Ising model on the oblique lattice, with J₁, J₂, J₃ and J₅′

The infinite oblique lattice consists of the integer points (x, y), with metric R² = 3x² + 2xy + 4y². Each site has a spin σ = ±1, and H = Σ J σᵢσⱼ, counting each pair once, with couplings labelled by symmetry class.

class | R² | example | pairs per site
1 | 3 | (0,0) to (1,0) | 1
2 | 4 | (0,0) to (0,1) | 1
3 | 5 | (1,0) to (0,1) | 1
5′ | 12 | (0,0) to (2,0), a site at its midpoint | 1

Bound the ground-state energy per site, E₀, for (J₁, J₂, J₃, J₅′) = (5, 1, 3, 4), (−3, −2, 1, 2), (−4, 4, 1, 4) and (2, 1, −2, 2).

With spatial averages C = ⟨σᵢσⱼ⟩, the energy per site is E = J₁C₁ + J₂C₂ + J₃C₃ + J₅′C₅′. An inequality that holds in every state of a small cluster can be averaged over all the cluster's symmetry images. That makes it a linear constraint on these moments in any configuration, periodic or not. Below, a, b, c, … are the values on a cluster's sites, in order, and brackets give the classes of their pairs. Each step adds a constraint that the last optimum violates, and minimizes E again. The steps were picked from a wider search, with the final certificate known.

For (5, 1, 3, 4), E = 5C₁ + C₂ + 3C₃ + 4C₅′. Term by term, E ≥ −13 at the moments (C₁, C₂, C₃, C₅′) = (−1, −1, −1, −1).
On the straight row a (0,0), b (1,0), c (2,0) [ab, bc in class 1; ac in 5′], ⟨(a+b+c)²⟩ = 3 + 4C₁ + 2C₅′ ≥ 1, as the sum is odd, so L₁ = 1 + 2C₁ + C₅′ ≥ 0. It was −2 at the last optimum; now linear programming gives E ≥ −8 at (0, −1, −1, −1).
On the triangle a (0,0), b (1,0), c (0,1) [ab in 1; ac in 2; bc in 3], (a+b+c)² ≥ 1 gives L₂ = 1 + C₁ + C₂ + C₃ ≥ 0. It was −1; now E ≥ −7 at (0, 0, −1, −1).
The certificate is E + 7 = 2L₁ + L₂ + 2(1 + C₃) + 2(1 + C₅′), in which no term is negative. From above, a search of periodic cells suggests σ = −1 only where x − y ≡ 0, 1 mod 4 (4-site cell). Per cell 2 of 4, 2 of 4, 4 of 4 and 4 of 4 pairs are antiparallel, which matches the optimum, so E₀ = −7.
Relative to the ordering energy (a uniformly random configuration’s energy minus this one’s), 7, the gap went 86%, 14%, 0, and dropping one constraint reopens it to 57% (L₁) or 14% (L₂). For general couplings the multipliers are (J₁ − J₂)/2 on L₁, J₂ on L₂, J₃ − J₂ on (1 + C₃) and (J₂ + 2J₅′ − J₁)/2 on (1 + C₅′). Varying J₂ alone, the proof holds for 0 ≤ J₂ ≤ 3. Above 3 the structure is beaten by σ = −1 only where x + 2y ≡ 0, 1 mod 4 (4-site cell), with moments (0, −1, 0, −1).

For (−3, −2, 1, 2), E = −3C₁ − 2C₂ + C₃ + 2C₅′. With L₁ and L₂, E ≥ −8 at (1, 1, −1, −1).
On the sites of L₁, (a−b+c)² ≥ 1 gives L₃ = 1 − 2C₁ + C₅′ ≥ 0. It was −2; now E ≥ −5 at (0, 1, −1, −1).
On the sites of L₂, (b+c−a)² ≥ 1 gives L₄ = 1 − C₁ − C₂ + C₃ ≥ 0. It was −1; now E ≥ −4 at (0, 1, 0, −1).
The certificate is E + 4 = L₃ + L₄ + (1 − C₂) + (1 + C₅′). Take σ = −1 only where x ≡ 0, 1 mod 4 (4-site cell). Per cell 2 of 4, 0 of 4, 2 of 4 and 4 of 4 pairs are antiparallel, which matches the optimum, so E₀ = −4.
Relative to the ordering energy, 4, the gap went 100%, 25%, 0, and dropping one constraint reopens it to 50% (L₃) or 25% (L₄). As C₃ = −(1/2)L₃ + L₄ − (1 − C₂) + (1/2)(1 + C₅′), any configuration within ε of E₀ has −ε ≤ C₃ ≤ ε.

For (−4, 4, 1, 4), E = −4C₁ + 4C₂ + C₃ + 4C₅′. With L₁ to L₄, E ≥ −8 at (0, −1, 0, −1).
The certificate is E + 8 = L₂ + (5/2)L₃ + 3(1 + C₂) + (3/2)(1 + C₅′). Take σ = −1 only where x + 2y ≡ 0, 1 mod 4 (4-site cell). Per cell 2 of 4, 4 of 4, 2 of 4 and 4 of 4 pairs are antiparallel, which matches the optimum, so E₀ = −8.
Relative to the ordering energy, 8, dropping one constraint reopens the gap to 13% (L₂) or 63% (L₃). The simpler choice of σ = −1 only where y ≡ 0 mod 2 (2-site cell) has moments (1, −1, −1, 1), so the certificate's nonzero term is 1 + C₅′ = 2, and it lies (3/2)·2 = 3 above the lower bound.

For (2, 1, −2, 2), E = 2C₁ + C₂ − 2C₃ + 2C₅′. With L₁ to L₄, E ≥ −5 at (0, −1, 1, −1).
On the sites of L₂, (a−b+c)² ≥ 1 gives L₅ = 1 − C₁ + C₂ − C₃ ≥ 0. It was −1; now E ≥ −4 at (0, 0, 1, −1).
The certificate is E + 4 = (3/2)L₁ + L₅ + (1 − C₃) + (1/2)(1 + C₅′). Take σ = −1 only where x + y ≡ 0, 1 mod 4 (4-site cell). Per cell 2 of 4, 2 of 4, 0 of 4 and 4 of 4 pairs are antiparallel, which matches the optimum, so E₀ = −4.
Relative to the ordering energy, 4, the gap went 25%, 0, and dropping one constraint reopens it to 75% (L₁) or 25% (L₅). For general couplings the multipliers are (J₁ + J₂)/2 on L₁, J₂ on L₅, −J₂ − J₃ on (1 − C₃) and (2J₅′ − J₁ − J₂)/2 on (1 + C₅′). Varying J₅′ alone, the proof holds for J₅′ ≥ 3/2. Below 3/2 the structure is beaten by σ = −1 only where x + y ≡ 0 mod 2 (2-site cell), with moments (−1, −1, 1, 1).

The searches whose results were kept took 0.01 s, with candidate clusters and inequalities already listed.